Ground-state bootstrap of a double well coupled to two harmonic modes

On the whole of ℝ³, with ħ = 1, H = ½(p_x² + p_y² + p_z²) + V and
  V = 0.25(x² − 2)² − 0.25x + 3(y − x²/2)² + 0.5(z − x)².
Bound the ground energy E₀ on both sides.

Bounds, including derived ones, are rounded outwards (lower ones down, upper ones up). Widths, growth factors and percentages come from the printed numbers, and keep two significant digits.

Expanded, V = x⁴ − 3x²y − 0.5x² − xz + 3y² + 0.5z² − 0.25x + 1. The partial derivatives of V are
  V_x = 4x³ − 6xy − x − z − 0.25
  V_y = −3x² + 6y
  V_z = −x + z
Stationarity, ⟨[H, O]⟩ = 0, gives
  O = xp_x: ⟨p_x²⟩ = 4⟨x⁴⟩ − 6⟨x²y⟩ − ⟨x²⟩ − ⟨xz⟩ − 0.25⟨x⟩
  O = yp_y: ⟨p_y²⟩ = −3⟨x²y⟩ + 6⟨y²⟩
  O = zp_z: ⟨p_z²⟩ = −⟨xz⟩ + ⟨z²⟩
  O = p_x: 4⟨x³⟩ − 6⟨xy⟩ − ⟨x⟩ − ⟨z⟩ − 0.25 = 0
  O = p_y: −3⟨x²⟩ + 6⟨y⟩ = 0
So E₀ = ⟨ε⟩, with ε = 3x⁴ − 7.5x²y − x² − 2xz + 6y² + z² − 0.375x + 1.

Every state has ⟨O†O⟩ ≥ 0, and the ground state also has ⟨O†[H, O]⟩ ≥ 0, as O cannot lower its energy. For O = ∂_x + W, with a polynomial W, these are ⟨P⟩ ≥ 0 and ⟨N⟩ ≥ 0, where
  P = xV_x + W² − W_x, N = ½V_xx − 2WV_x + 0.5|∇W|², and likewise in the other variables.

From below:
  O = ∂_x − 0.4 + 0.75x − 0.1y − 0.63z + 0.24x²: P₁ = 4.0576x⁴ + 0.36x³ − 6.048x²y − 0.3024x²z − 0.6295x² − 0.15xy − 1.945xz + 0.01y² + 0.126yz + 0.3969z² − 1.33x + 0.08y + 0.504z − 0.59
  O = ∂_y − 0.01 + 0.03x + 2.4y − 0.02z − 1.2x²: P₂ = 1.44x⁴ − 0.072x³ − 8.76x²y + 0.048x²z + 0.0249x² + 0.144xy − 0.0012xz + 11.76y² − 0.096yz + 0.0004z² − 0.0006x − 0.048y + 0.0004z − 2.3999
  O = ∂_z − 0.34 − 0.65x − 0.02y + 0.75z + 0.17x²: P₃ = 0.0289x⁴ − 0.221x³ − 0.0068x²y + 0.255x²z + 0.3069x² + 0.026xy − 1.975xz + 0.0004y² − 0.03yz + 1.5625z² + 0.442x + 0.0136y − 0.51z − 0.6344
  ε − 0.5P₁ − 0.5P₂ − 0.5P₃ = 0.23675x⁴ − 0.0335x³ − 0.0926x²y − 0.0003x²z − 0.85115x² − 0.01xy − 0.0394xz + 0.1148y² + 0.0201z² + 0.0693x − 0.0228y + 0.0028z + 2.81215
This equals 1.88 + vᵀGv, where the positive pivots of G's Gaussian elimination show that it is a sum of squares:
  v = (z, y, x², x, 1), G = [0.0201, 0, −0.00015, −0.0197, 0.0014; 0, 0.1148, −0.0463, −0.005, −0.0114; −0.00015, −0.0463, 0.23675, −0.01675, −0.44; −0.0197, −0.005, −0.01675, 0.02885, 0.03465; 0.0014, −0.0114, −0.44, 0.03465, 0.93215], pivots ≈ 0.020, 0.11, 0.22, 0.0077, 0.023
Hence E₀ ≥ 1.88.

Give weight 1 to x and weight 2 to y, z and each momentum. Both conditions, for all O up to a total weight, and stationarity, for products of two such O, form a semidefinite program in the moments. Its least and greatest ⟨H⟩ bound E₀, and its duals are checked exactly. The width between the bounds is relative to the zero-point energy, E₀ − min V ≈ 3.12.

constraints | free moments | lower | upper | width | seconds
⟨V⟩ with position moments only | 13 | −0.3611 | none | — | 0.007
weight 2, without ⟨O†[H, O]⟩ ≥ 0 | 9 | 1.95 | none | — | 0.01
weight 2 (8 operators) | 10 | 1.95 | 3.37 | 0.46 | 0.02
weight 3 (14 operators) | 28 | 2.727 | 3.05 | 0.10 | 0.05
weight 4 (35 operators) | 60 | 2.75881 | 2.75974 | 3.0×10⁻⁴ | 0.6
weight 5 (56 operators) | 136 | 2.759048 | 2.759090 | 1.3×10⁻⁵ | 5
weight 6 (112 operators) | 221 | 2.75906923 | 2.75906938 | 4.8×10⁻⁸ | 78

Trial states give E₀ ≤ 3.09 (Hartree product) and E₀ ≤ 2.75906996 (24 oscillator states a variable). The bootstrap's upper bound passes the first at weight 3.

With constraints left out at weight 4, each bound's distance from the opposite end of the best interval, [2.75906923, 2.75906938], grows by the factor in brackets:

restriction | lower | upper
no product of two momenta | 2.7573 (×6.8) | 2.778 (×28)
⟨O†O⟩ only without momenta | 2.19 (×2200) | 2.814 (×82)
⟨O†O⟩ only to weight 3 | 2.7561 (×11) | 2.784 (×37)
no O of weight 4 acts on x | 2.743 (×62) | 2.95 (×280)
no O of weight 4 acts on y | 2.7572 (×7.2) | 2.780 (×31)

The same constraints bound other means. The further columns are uncertified.

mean of | certified at weight 4 | a loose optimum at weight 2, without ⟨O†[H, O]⟩ ≥ 0 | Hartree product state
x | [0.7375, 0.7436] | 0.049 | 0.48
y | [0.5211, 0.5236] | 1.02 | 0.28
z | [0.7375, 0.7436] | 0.049 | 0.48
x² | [1.0422, 1.0471] | 2.03 | 0.57
y² | [0.5988, 0.6011] | 1.24 | 0.28
z² | [1.2820, 1.2880] | 2.09 | 0.73
xy | [0.5609, 0.5642] | 0.14 | 0.14
yz | [0.5082, 0.5113] | 0.13 | 0.14
xz | [0.8354, 0.8410] | 1.71 | 0.23

The covariance of x and y is in [0.1715, 0.1799], so they are correlated. The variance of y is at least 0.324, so the dipole sum rule makes its polarizability at least 4 × 0.324² ≥ 0.419. A Gaussian with variances 0.32, 0.2 and 0.5, centred at (0.27, 0.2, 0.27), gives E₀ ≤ 3.152, above the best upper bound by 13% of the zero-point energy.